A moment bootstrap for the infinite-U Hubbard model on the square lattice at n = 5/8

Spin-½ electrons move on an infinite two-dimensional lattice, and the operators c are projected so that no site is doubly occupied. The bond vectors, in the lattice basis, are (1,0), (0,1). Each site has four bonds.

  H = −Σ_bonds t T_ij,

with T_ij = Σ_σ (c†_iσ c_jσ + h.c.) and n_i = n_i↑ + n_i↓. Here t = 1. There are n = 5/8 electrons per site, and e is the ground-state energy per site. Which families of operators raise the lower bound on e most?

Bounds on e are rounded outwards (lower ones down, upper ones up), and a tiny safety margin can shift even round values. Gaps and percentages come from the rounded bounds.

For any operators O_a, the matrix ⟨O_a† O_b⟩ is positive semidefinite. The expectation values (moments) of a ground state averaged over the symmetries of H obey this. So the least energy of all symmetric moments that do, and that have the given density, is a lower bound, which a sum of squares certifies. Sites are named by position, so 10 is the site at (1,0). The equation of motion
  [c↑(11), H] = −[c↑(01) + c↑(10) + c↑(12) + c↑(21)] + 0.5 n(11) [c↑(01) + c↑(10) + c↑(12) + c↑(21)] − (S(11)·σ [c(01) + c(10) + c(12) + c(21)])↑
suggests which O to try, with S_i the spin at i and σ the Pauli matrices.

Positive density matrices on single bonds, kept throughout, give e ≥ −1.5001. At that optimum the amplitudes g = ⟨c†_i↑ c_j↑⟩ around a site have Σg² = 4 × 0.188² ≈ 0.141, within Pauli's limit ⟨n↑⟩(1 − ⟨n↑⟩) = 0.313 × 0.687 ≈ 0.215. Operators are taken from windows: those of radius 0 to 3, counted in bonds, around the sites 00 01 10 hold 3, 10, 21 and 36 sites. Taking as O every c_i and c†_i in the largest window gives −1.1476. That optimum has Σg² = 4 × 0.143² ≈ 0.082. The site is empty, spin up or spin down with probabilities 0.375, 0.3125 and 0.3125, and Cauchy–Schwarz limits Σg² to 0.375 × 0.3125 ≈ 0.117. With windows of radius 0, 1, 2 and 3 this bound is −1.5001, −1.2232, −1.1693 and −1.1476.

Upper bounds come from trial states. Uncorrelated sites, filled at random, have energy 0. A Fermi sea with one fixed spin direction on each site (a net spin of 0.31 per site) gives e ≤ −0.7790. Separate strips holding 7/8 of the bonds, in matrix-product states of bond dimension 120, give e ≤ −0.7639. A gap is the distance from a lower bound to −0.7790, relative to the energy 0.7790 gained over the uncorrelated sites.

Each round now tries every remaining family and keeps the best. One-site operators fill the window of radius 3, and the others that of radius 2, which has 30 bonds. Here a pair i, j is a bond; a triple i, j, k is any three connected sites; l is two bonds from i; ñ_i = n_i − 2/3. Adjoints and all spin components are included. The 5-site ρ is the density matrix of the sites 00 01 02 10 11. Each entry is the rise of the rounded lower bound, in percent of the distance 0.3686 from −1.1476 to the upper bound, and 0 stands for anything under 0.05.
family | new moments at first | round 1 | round 2 | round 3
{n_i, S_i, c†_i c_j} | 199 | 20.4 | 1.7 | 0.1
c_i c_j | 54 | 0 | 3.3 | 0
ñ_i c_j | 133 | 28.9 | 7.2 | kept
S_i c_j | 211 | 50.7 | kept | kept
S_i S_j | 78 | 0 | 0 | 0
c_i c_j c_k | 633 | 0 | 0 | 0.5
c†_i c_l | 249 | 0 | 0 | 0
c_i c_l | 137 | 0 | 0 | 0.3
ñ_i c_l | 301 | 0.1 | 0.6 | 1.2
S_i c_l | 507 | 0.6 | 3.0 | 3.6
5-site ρ | 454 | 27.3 | 4.9 | 1.0
Once S_i c_j is in, the gain from c_i c_j grows from 0% to 3.3%. Once S_i c_j is in, the gain from S_i c_l grows from 0.6% to 3.0%. Most of what 5-site ρ offered in round 1 is also supplied by S_i c_j. Most of what ñ_i c_j offered in round 1 is also supplied by S_i c_j.

In the ladder each row adds to those above it. The last columns are some uncertified means at one optimum. Sums and limits use their unrounded values.
added | moments | largest matrix | seconds for this solve alone | lower bound | gap | T_ij | S_i·S_j | Σg² | its Cauchy–Schwarz limit
bonds only | 4 | 2 | <0.1 | −1.5001 | 93% | 0.750 | −0.061 | 0.141 | 0.117
c_i | 26 | 36 | <0.1 | −1.1476 | 47% | 0.574 | −0.075 | 0.082 | 0.117
S_i c_j | 237 | 96 | 0.8 | −0.9609 | 23% | 0.480 | 0.009 | 0.058 | 0.117
ñ_i c_j | 486 | 156 | 2 | −0.9344 | 20% | 0.467 | −0.009 | 0.055 | 0.117
S_i c_l | 1564 | 254 | 25 | −0.9212 | 18% | 0.461 | −0.026 | 0.053 | 0.117

From the bound −0.9212 after round 3, leaving out c_i costs 0.3247; S_i c_j costs 0.1187; ñ_i c_j costs 0.0288; S_i c_l costs 0.0132.

Result: −0.9212 ≤ e ≤ −0.7790, a gap of 18%.